Magnetization steps of spins 5/2 on a triangle with a dangling site on each vertex

All 6 sites have spin s = 5/2. H = Σ J Sᵢ·Sⱼ over 6 bonds:
J = 1 on 1–2, 1–3, 1–4, 2–3, 2–5, 3–6
Bound the lowest energy E(S) of each total spin. With M the total Sᶻ, which M are provably the ground state's in H − hM?

Bounds on E(S) are rounded outwards (lower ones down, upper ones up), and the largest ε is rounded up. Gaps, steps and percentages come from the printed numbers.

The polarized state has E(15) = 6×6.25 = 37.5. A magnon Σ uᵢS⁻ᵢ lowers this by ε if εuᵢ = Σⱼ J sⱼ(uᵢ − uⱼ). Here Σⱼ J sⱼ is 7.5 on {1,2,3} and 2.5 on {4,5,6}, which leads to ε(ε − 5)(ε² − (25/2)ε + 75/4)² = 0. The largest ε is the top root of ε² − (25/2)ε + 75/4, just under 10.757 (2-fold). With each spin split into 2s spins 1/2, magnons are bosons whose hard cores and SᶻSᶻ repulsion (J > 0) only raise the energy, so E(15 − k) ≥ 37.5 − 10.757k, and ε is the saturation field.

For S = 12, split H − 8.5M into solvable pieces, whose minima add up to a lower bound. S(A) sums the spins on the sites A, and a ⊗ b → c gives the sizes of two spins and of their sum. M′ is a piece's own M:
  S₁·S₄ − 4M′ is least at 5/2 ⊗ 5/2 → 3: −2.75 − 4×3 = −14.75; likewise S₂·S₅ and S₃·S₆
  0.5 S(1,2,3)² − 4.5M′ is least at spin 7/2: 0.5×15.75 − 4.5×(7/2) = −7.875
The pieces' fields total 4.5 + 4 = 8.5 on 1, 2, 3; 4 on 4, 5, 6. The field missing on single spins costs at most 3×4.5×(5/2) = 33.75. Subtract the squares' s(s+1) terms, 13.125. The sum is −3×14.75 − 7.875 − 33.75 − 13.125 = −99, so at M = S, E(S) ≥ −99 + 8.5S.

A moment bound minimizes ⟨H⟩ requiring only ⟨O†O⟩ ≥ 0 for spin polynomials O of a given degree (at degree 3, scalars and vectors on connected sites), and that S² acts as S(S+1) in the moments used. From degree 2 it also uses two facts about a sector's lowest state: ⟨[H, Sᵢ·Sⱼ×Sₖ]⟩ = 0, and ⟨[O, [H, O]]⟩ ≥ 0 for O = Σ c Sᵢ·Sⱼ. At S = 12 the sizes are 4 (<0.1 s), 30 (<0.1 s) and 71 (<0.1 s) moments. Certified bounds on E(S), with the pieces retuned for each S:
S | multiplets | magnons ≥ | pieces ≥ | degree 1 ≥ | degree 2 ≥ | degree 3 ≥ | trial ≤
14 | 5 | 26.743 | 25.000 | 16.231 | 26.651 | 26.741 | 26.744
13 | 15 | 15.986 | 13.500 | 7.149 | 16.773 | 16.859 | 16.971
12 | 35 | 5.229 | 3.000 | −0.983 | 7.859 | 7.999 | 8.159
11 | 70 | −5.528 | −5.500 | −8.181 | −0.102 | 0.102 | 0.349
10 | 126 | −16.285 | −13.000 | −14.471 | −7.121 | −6.847 | −6.523
9 | 204 | −27.042 | −19.500 | −19.884 | −13.217 | −12.868 | −12.469
8 | 300 | −37.799 | −24.000 | −24.466 | −18.415 | −17.995 | −17.520
7 | 405 | −48.556 | −27.000 | −28.277 | −22.750 | −22.276 | −21.737
6 | 505 | −59.313 | −30.000 | −31.387 | −26.269 | −25.770 | −25.191
5 | 581 | −70.070 | −32.000 | −33.876 | −29.042 | −28.554 | −27.948
4 | 609 | −80.827 | −34.000 | −35.823 | −31.157 | −30.715 | −30.112
3 | 575 | −91.584 | −36.000 | −37.298 | −32.708 | −32.317 | −31.857
2 | 475 | −102.341 | −37.000 | −38.356 | −33.784 | −33.425 | −32.994
1 | 315 | −113.098 | −38.000 | −39.040 | −34.452 | −34.105 | −33.805
0 | 111 | −123.855 | −39.000 | −39.376 | −34.777 | −34.410 | −34.379

Relative to the spectrum's width, about 37.5 + 34.379 = 71.879, the worst gaps to the trial energies are 124% for magnons (at S = 0), 9.8% for pieces (at S = 9), 15% for degree 1 (at S = 14), 1.5% for degree 2 (at S = 5) and 0.84% for degree 3 (at S = 5).

M = S is lowest wherever its trial energy − hS is below the lower bound − hS′ of every other spin S′. That proves these steps below saturation:
  M = 0 between h = 0 and −34.105 + 34.379 = 0.274
  M = 9 between h = −12.469 + 17.995 = 5.526 and −6.847 + 12.469 = 5.622
  M = 10 between h = −6.523 + 12.868 = 6.345 and 0.102 + 6.523 = 6.625
  M = 11 between h = 0.349 + 6.847 = 7.196 and 7.999 − 0.349 = 7.65
  M = 12 between h = 8.159 − 0.102 = 8.057 and 16.859 − 8.159 = 8.7
  M = 13 between h = 16.971 − 7.999 = 8.972 and 26.743 − 16.971 = 9.772
  M = 14 between h = 26.744 − 16.859 = 9.885 and 37.5 − 26.744 = 10.756
The widest of these, at 14/15 of the full M, spans 8.1% of the saturation field. The table leaves M = 1, 2, 3, 4, 5, 6, 7 and 8 undecided.